A lower bound worked in full for InH₃⁻ with In–H1 at 2.2 Å, (3e, 3o)

The model geometry is C3v, with these bond lengths in Å: each In–H 1.80. Angle: H1–In–H2 111°. From there In–H1 is set to 2.2 Å, the pieces moving rigidly. H is the Coulomb Hamiltonian of 3 electrons in the 3 natural orbitals of a ²A′ CASSCF/def2-SVP (core potential on In) solution, with 11 inner orbitals (7 a′, 4 a″) kept full.

Orbitals (Cs labels; main atomic weights):
1 (a′): σ(In–H1); H1 1s 60%, In 5p 28%
2 (a′): on In; In 5p 72%, In 5s 19%
3 (a′): σ*(In–H1); In 5p 46%, H1 1s 37%

With E_pq = Σ_σ a†_pσ a_qσ, and leaving out the constant energy of the nuclei and inner orbitals, H = Σ h_pq E_pq + ½ Σ (pq|rs)(E_pq E_rs − δ_qr E_ps). The integrals below, rounded to whole millihartrees (mEh), define this finite model, whose lower bounds say nothing about the continuum. Those not related to them by permutation symmetry are zero.
h₁₁ = −826, h₂₂ = −465, h₃₃ = −427, h₁₂ = 18, h₁₃ = −92, h₂₃ = 67
(11|11) = 446, (22|22) = 295, (33|33) = 427, (11|22) = 214, (11|33) = 420, (22|33) = 223
(12|12) = 17, (13|13) = 116, (23|23) = 19
(11|12) = −35, (11|13) = 109, (11|23) = −50, (12|13) = −31, (12|22) = 20, (12|23) = 3, (12|33) = −32, (13|22) = −16, (13|23) = −26, (13|33) = 108, (23|33) = −45

Enclose its lowest doublet energy E by a trial state and a certificate short enough to check.

Energy bounds are rounded outwards (lower ones down, upper ones up), and floors on eigenvalues and the certificate's constant are rounded down. Gaps come from the printed energies.

The determinant Φ with occupations |210⟩ has E₀ = 2h₁₁ + h₂₂ + (11|11) + 2(11|22) − (12|12) = −1260. These orthogonal functions have its spin:
E₃₁²Φ/2, with coupling to Φ (13|13) = 116, lies −2h₁₁ + 2h₃₃ − (11|11) + (33|33) − 2(11|22) + 2(22|33) + (12|12) − (23|23) = 795 above it
E₂₁E₃₁Φ, with coupling to Φ (12|13) = −31, lies −2h₁₁ + h₂₂ + h₃₃ − (11|11) + (22|22) − 2(11|22) + 2(22|33) + (12|12) − (23|23) = 625 above it
E₃₁E₃₂Φ, with coupling to Φ (13|23) = −26
On Φ and these, H − E₀ has the lower triangle [0; 116, 795; −31, 22, 625; −26, 20, −3, 731]. The coefficients 1, −0.14, 0.05, 0.04 give E ≤ −1260 − 19.8899/1.0237 ≤ −1279.42. Full CI, which is numerically exact, gives E ≤ −1279.476, so the correlation energy E₀ − E is 19.476 mEh.

On 3 electrons, H is a sum over pairs of K = (h + h′)/2 + v, where h and h′ act on the pair's two electrons and v is their repulsion. A doublet has on average 1.5 singlet and 1.5 triplet pairs. Each costs at least K's lowest eigenvalue for its spin (the D condition). The normalized pair 11 has 2×(−826)/2 + 446 = −380.0, and 12 has (−826 − 465)/2 + 214 ± 17. Here are K's blocks, as rounded lower triangles, each with a floor on its eigenvalues that was proved by exact elimination.
Singlet 11, 12, 13, 22, 23, 33: [−380.0; −36.8, −414.5; 89.1, −47.5, −90.5; 17.0, 41.0, 4.2, −170.0; −43.8, −59.0, −49.0, 47.4, −204.0; 116.0, −36.8, 87.7, 19.0, −16.3, 0] ≥ −470.7
Triplet 12, 13, 23: [−448.5; 14.5, −322.5; 65.0, 3.0, −242.0] ≥ −468.5
So E ≥ −1.5×470.7 − 1.5×468.5 = −1408.8, a gap of 664% of the correlation energy.

Holes give the Q condition. The full shell has the Fock elements F₁₁ = −826 + 446 + 2×214 − 17 + 2×420 − 116 = 755, F₂₂ = −465 + 295 + 2×214 − 17 + 2×223 − 19 = 668, F₃₃ = −427 + 427 + 2×420 − 116 + 2×223 − 19 = 1151, F₁₂ = −35, F₁₃ = 90 and F₂₃ = −47, and the energy tr(h + F) = 856. Its 3 holes have −F for h and the same repulsion, and form 1.5 singlet and 1.5 triplet pairs.
Singlet 11, 12, 13, 22, 23, 33: [−309.0; −24.7, −480.5; 90.5, −57.5, −417.0; 17.0, 53.0, 4.2, −373.0; −43.8, −58.0, −40.5, 33.2, −667.5; 116.0, −36.8, 89.1, 19.0, −30.4, −724.0] ≥ −773.6
Triplet 12, 13, 23: [−514.5; 4.5, −649.0; 64.0, 11.5, −705.5] ≥ −726.2
So E ≥ 856 − 1.5×773.6 − 1.5×726.2 = −1393.7, a gap of 586%.

Subtracting squares first does better. Let γ_pq = ⟨E_pq⟩ and Γ_pq,rs = Σ_στ ⟨a†_pσ a†_qτ a_sτ a_rσ⟩ = Γ_qp,sr = Γ_rs,pq in a real state, so that ⟨H⟩ = Σ h_pq γ_pq + ½ Σ (pr|qs) Γ_pq,rs. ‖B‖² is ⟨B†B⟩ summed over any spin components, P†_pq = a†_p↑a†_q↓ + a†_q↑a†_p↓ (one term if p = q), and σ_pq = a†_p σ a_q with Pauli's matrices.
s₁ = ‖P†₁₃ + 0.92P†₁₁ − 0.43P†₁₂ + 0.17P†₃₃‖² = 3.2451 − 2.0313γ₁₁ − 0.1849γ₂₂ − 1.0289γ₃₃ + 0.7912γ₁₂ − 2.18γ₁₃ + 0.86γ₂₃ + 0.4232Γ₁₁,₁₁ + 0.1849Γ₁₂,₁₂ + 0.1849Γ₁₂,₂₁ + Γ₁₃,₁₃ + Γ₁₃,₃₁ + 0.01445Γ₃₃,₃₃ − 0.7912Γ₁₁,₁₂ + 1.84Γ₁₁,₁₃ + 0.1564Γ₁₁,₃₃ − 0.86Γ₁₂,₁₃ − 0.86Γ₁₂,₃₁ − 0.1462Γ₁₂,₃₃ + 0.34Γ₁₃,₃₃
s₂ = ‖P†₁₁ + 0.15P†₃₃ − 0.09P†₁₂ − 0.06P†₂₃‖² = 1.0459 − 1.0081γ₁₁ − 0.0117γ₂₂ − 0.0261γ₃₃ + 0.18γ₁₂ − 0.0108γ₁₃ + 0.018γ₂₃ + 0.5Γ₁₁,₁₁ + 0.0081Γ₁₂,₁₂ + 0.0081Γ₁₂,₂₁ + 0.0036Γ₂₃,₂₃ + 0.0036Γ₂₃,₃₂ + 0.01125Γ₃₃,₃₃ − 0.18Γ₁₁,₁₂ − 0.12Γ₁₁,₂₃ + 0.15Γ₁₁,₃₃ + 0.0108Γ₁₂,₂₃ + 0.0108Γ₁₂,₃₂ − 0.027Γ₁₂,₃₃ − 0.018Γ₂₃,₃₃
s₃ = ‖σ₁₁ − 0.64σ₁₃ + 0.09σ₃₁ − 0.06σ₂₁‖² = 3.0351γ₁₁ + 1.2288γ₃₃ − 3.84γ₁₃ − 3Γ₁₁,₁₁ − 0.0072Γ₁₂,₁₂ − 0.0036Γ₁₂,₂₁ − 0.8354Γ₁₃,₁₃ − 0.4177Γ₁₃,₃₁ + 0.36Γ₁₁,₁₂ + 3.3Γ₁₁,₁₃ − 0.2304Γ₁₁,₂₃ + 0.3456Γ₁₁,₃₃ + 0.0216Γ₁₂,₁₃ + 0.0108Γ₁₂,₃₁
s₄ = ‖P†₂₂ + 0.8P†₁₁ + 0.11P†₃₃‖² = 1.6521 − 0.64γ₁₁ − γ₂₂ − 0.0121γ₃₃ + 0.32Γ₁₁,₁₁ + 0.5Γ₂₂,₂₂ + 0.00605Γ₃₃,₃₃ + 0.8Γ₁₁,₂₂ + 0.088Γ₁₁,₃₃ + 0.11Γ₂₂,₃₃

In ⟨H⟩ − 59.9s₁ − 393.1s₂ − 32.7s₃ − 16.8s₄, these coefficients change:
constant: −3.2451×59.9 − 1.0459×393.1 − 1.6521×16.8 ≥ −633.29
γ₁₁: −826 + 2.0313×59.9 + 1.0081×393.1 − 3.0351×32.7 + 0.64×16.8 ≈ −396.54
γ₂₂: −465 + 0.1849×59.9 + 0.0117×393.1 + 16.8 ≈ −432.53
γ₃₃: −427 + 1.0289×59.9 + 0.0261×393.1 − 1.2288×32.7 + 0.0121×16.8 ≈ −395.09
γ₁₂: 36 − 0.7912×59.9 − 0.18×393.1 ≈ −82.15
γ₁₃: −184 + 2.18×59.9 + 0.0108×393.1 + 3.84×32.7 ≈ 76.4
γ₂₃: 134 − 0.86×59.9 − 0.018×393.1 ≈ 75.41
Γ₁₁,₁₁: 223 − 0.4232×59.9 − 0.5×393.1 + 3×32.7 − 0.32×16.8 ≈ 93.82
Γ₁₂,₁₂: 214 − 0.1849×59.9 − 0.0081×393.1 + 0.0072×32.7 ≈ 199.98
Γ₁₂,₂₁: 17 − 0.1849×59.9 − 0.0081×393.1 + 0.0036×32.7 ≈ 2.86
Γ₁₃,₁₃: 420 − 59.9 + 0.8354×32.7 ≈ 387.42
Γ₁₃,₃₁: 116 − 59.9 + 0.4177×32.7 ≈ 69.76
Γ₂₂,₂₂: 147.5 − 0.5×16.8 = 139.1
Γ₂₃,₂₃: 223 − 0.0036×393.1 ≈ 221.58
Γ₂₃,₃₂: 19 − 0.0036×393.1 ≈ 17.58
Γ₃₃,₃₃: 213.5 − 0.01445×59.9 − 0.01125×393.1 − 0.00605×16.8 ≈ 208.11
Γ₁₁,₁₂: −70 + 0.7912×59.9 + 0.18×393.1 − 0.36×32.7 ≈ 36.38
Γ₁₁,₁₃: 218 − 1.84×59.9 − 3.3×32.7 ≈ −0.13
Γ₁₁,₂₂: 17 − 0.8×16.8 = 3.56
Γ₁₁,₂₃: −62 + 0.12×393.1 + 0.2304×32.7 ≈ −7.29
Γ₁₁,₃₃: 116 − 0.1564×59.9 − 0.15×393.1 − 0.3456×32.7 − 0.088×16.8 ≈ 34.89
Γ₁₂,₁₃: −100 + 0.86×59.9 − 0.0216×32.7 ≈ −49.19
Γ₁₂,₂₃: 6 − 0.0108×393.1 ≈ 1.75
Γ₁₂,₃₁: −62 + 0.86×59.9 − 0.0108×32.7 ≈ −10.84
Γ₁₂,₃₂: −32 − 0.0108×393.1 ≈ −36.25
Γ₁₂,₃₃: −52 + 0.1462×59.9 + 0.027×393.1 ≈ −32.63
Γ₁₃,₃₃: 216 − 0.34×59.9 ≈ 195.63
Γ₂₂,₃₃: 19 − 0.11×16.8 ≈ 17.15
Γ₂₃,₃₃: −90 + 0.018×393.1 ≈ −82.92
Sharing each, unrounded, among its equal moments gives new integrals, and a new K.
Singlet 11, 12, 13, 22, 23, 33: [−208.89; −3.32, −211.70; 26.92, −11.16, 61.36; 3.56, −0.76, 4.24, −154.33; −5.16, 1.85, −78.54, 26.66, −174.64; 34.89, −23.07, 165.34, 17.15, −31.97, 21.13] ≥ −214.15
Triplet 12, 13, 23: [−217.41; −0.32, −78.15; −0.10, −26.54, −209.81] ≥ −217.43
So E ≥ −633.29 − 1.5×214.15 − 1.5×217.43 = −1280.66, a gap of 6.1%, and with the short trial state −1280.66 ≤ E ≤ −1279.42.

What each square buys, with the weights optimized afresh each time:
square | E ≥ with those up to it | E ≥ with all but it
s₁ | −1350.3 | −1336.3
s₂ | −1295.1 | −1305.3
s₃ | −1286.2 | −1294.1
s₄ | −1280.7 | −1286.2

A semidefinite program over all squares of aa, a†a† and a†a (DQG) certifies −1279.592 (a gap of 0.60%, in 0.01 s). Adding T1 and T2′, the sums of two squares of cubic operators whose three-electron terms cancel, gives −1279.477 (exact but for rounding).